Certifying the spin gap of a C₁₂H₁₂ non-Kekulé diradical with one square in the Pariser–Parr–Pople model

The molecule is C₁₂H₁₂, with the SMILES [CH2]C=C(C=C)C([CH2])=CC1=CC=C1. Its 12 carbons, numbered in that order, have one π orbital each, and the 12 bonds are 1–2–3–4–5, 6–7, 8–9–10–11–12, 3–6, 6–8 and 9–12. The Hamiltonian is H = −t Σ hᵢⱼ + U Σ nᵢ↑nᵢ↓ + Σ Vᵢⱼ(nᵢ − 1)(nⱼ − 1), where hᵢⱼ = Σσ (c†ᵢσ cⱼσ + h.c.) hops along a bond. Here t = 2.4 eV and U = 11.26 eV. The geometry is idealized as flat, with bonds of 1.4 Å, regular rings, radial bonds from the rings and 120° angles in the chains; 1–2–3–6, 6–3–4–5, 2–3–6–7, 3–6–8–9 and 6–8–9–12 are trans. The last sum has each pair of atoms once. At r Å apart, Vᵢⱼ is Ohno's form U/√(1 + (Ur/14.4)²) rounded to 0.01 eV, which at the shortest distances gives 7.59 eV at 1.40 Å, 6.11 eV at 1.98 Å and 5.25 eV at 2.425 Å.

For 12 π electrons in this finite lattice model, E(S) is the lowest energy with total spin S. Which spin lies lowest, and by how much?

Bounds are rounded outwards (lower ones down, upper ones up). Gaps and ratios come from the rounded numbers.

The Hückel levels are ±5.433, ±4.800, ±3.070, ±2.400, ±1.172 and 0 (twice) eV, so 12 free electrons leave an open shell, with two in the two orbitals at 0 eV. That level is spanned by |1⟩ − |3⟩ + |5⟩ + |7⟩ and |10⟩ − |12⟩, which share no atom. Atoms 1, 3, 5, 7, 8, 10 and 12 form one sublattice, against five in the other, so Ovchinnikov's rule suggests S = 1. The table has the first four of the seven possible spins.

S | multiplets | free electrons | E(S) ≤ (Lanczos vector)
0 | 226,512 | −33.75 | −23.9494
1 | 382,239 | −33.75 | −23.9967
2 | 196,625 | −31.41 | −22.3321
3 | 44,044 | −26.61 | −18.7536

The trial states suggest Δ = E(0) − E(1) ≈ 0.0473 eV, but a positive lower bound on Δ needs a lower bound on E(0) above −23.9967 eV. We minimize ⟨H⟩ over moments for which ⟨A†B⟩ is a positive semidefinite matrix, and verify the dual solution in interval arithmetic. The sector enters as ⟨A†Z⟩ = 0 for Z = Σnᵢ − 12 and the total Sᶻ − S and S⁺, which annihilate a multiplet's top state. Moments are averaged over particle–hole conjugation. Rung 0 draws A and B from 1, cᵢσ, nᵢ, nᵢ↑nᵢ↓, cᵢ↑cᵢ↓ and the spins Sᵢ, and each later rung adds a family, all together with adjoints, spin-rotated images and i ↔ j.

rung | added | moments | seconds | E(0) ≥ | E(1) ≥ | Δ ≥ | Δ ≤
0 | – | 311 and 552 | 0.5 | −33.7510 | −33.7510 | −9.7543 | 9.8016
1 | nᵢ↓cᵢ↑ on the 12 atoms | 408 and 750 | 0.7 | −28.7678 | −28.3697 | −4.7711 | 4.4203
2 | c†ᵢσ cⱼσ′ and cᵢσ cⱼσ′ on the 12 bonds | 873 and 1860 | 6.3 | −26.0245 | −25.4345 | −2.0278 | 1.4851
3 | Sᶻᵢcⱼ↑ + S⁻ᵢcⱼ↓ on the 12 bonds | 1215 and 2544 | 13 | −25.1435 | −24.8640 | −1.1468 | 0.9146
4 | nᵢcⱼ↑ on the 12 bonds | 1761 and 3649 | 34 | −24.7550 | −24.5955 | −0.7583 | 0.6461

No rung proves Δ > 0: the last leaves 0.8056 eV between the bounds on E(0), which is 17 times the expected gap. The differences of each rung's two lower bounds, −0.3981, −0.5900, −0.2795 and −0.1595 eV from rung 1 on, are only estimates, and rungs 1, 2, 3 and 4 have the sign opposite to the trial states'.

Fixing Sᶻ = 0 alone could never prove this order, since the triplet has such a component too. At rung 2 the bound with no condition on the spin is −26.0492 eV, against −26.0245 eV for S = 0.

Some uncertified moments at rung 4, beside the trial states', are:

moment | S = 0, optimum | S = 0, trial | S = 1, optimum | S = 1, trial
⟨Sᶻ₁⟩ | 0.000 | 0.000 | 0.147 | 0.168
⟨Sᶻ₂⟩ | 0.000 | 0.000 | −0.042 | −0.060
⟨Sᶻ₃⟩ | 0.000 | 0.000 | 0.152 | 0.190
⟨Sᶻ₄⟩ | 0.000 | 0.000 | −0.042 | −0.060
⟨Sᶻ₅⟩ | 0.000 | 0.000 | 0.148 | 0.171
⟨Sᶻ₆⟩ | 0.000 | 0.000 | −0.037 | −0.058
⟨Sᶻ₇⟩ | 0.000 | 0.000 | 0.200 | 0.175
⟨Sᶻ₈⟩ | 0.000 | 0.000 | 0.049 | 0.064
⟨h₁₂⟩ | 1.533 | 1.574 | 1.552 | 1.581
⟨h₂₃⟩ | 0.995 | 0.941 | 0.971 | 0.933
⟨h₃₄⟩ | 1.000 | 0.952 | 0.976 | 0.943
⟨h₃₆⟩ | 0.885 | 0.799 | 0.878 | 0.820
⟨h₄₅⟩ | 1.530 | 1.565 | 1.550 | 1.573
⟨h₆₇⟩ | 1.343 | 1.493 | 1.326 | 1.455
⟨h₆₈⟩ | 0.898 | 0.753 | 0.913 | 0.787
⟨h₈₉⟩ | 1.415 | 1.509 | 1.393 | 1.479
electrons per orbital at −2.400 | 1.918 | 1.917 | 1.918 | 1.918
electrons per orbital at −1.172 | 1.797 | 1.841 | 1.769 | 1.810
electrons per orbital at 0.000 | 1.000 | 1.000 | 1.000 | 1.000
electrons per orbital at 1.172 | 0.203 | 0.159 | 0.231 | 0.190

For the plain Hubbard model on the same graph, in units of t, the first rungs give these lower bounds on Δ.

model | E(1) ≤ | E(0) ≤ | difference | rung 1 | rung 2 | rung 3
Hubbard, U = 1t | −11.490 | −11.487 | 0.003 | −0.363 | −0.360 | −0.118
Hubbard, U = 2t | −9.401 | −9.382 | 0.019 | −0.740 | −0.713 | −0.245
Hubbard, U = 4t | −6.525 | −6.456 | 0.069 | −1.199 | −1.120 | −0.390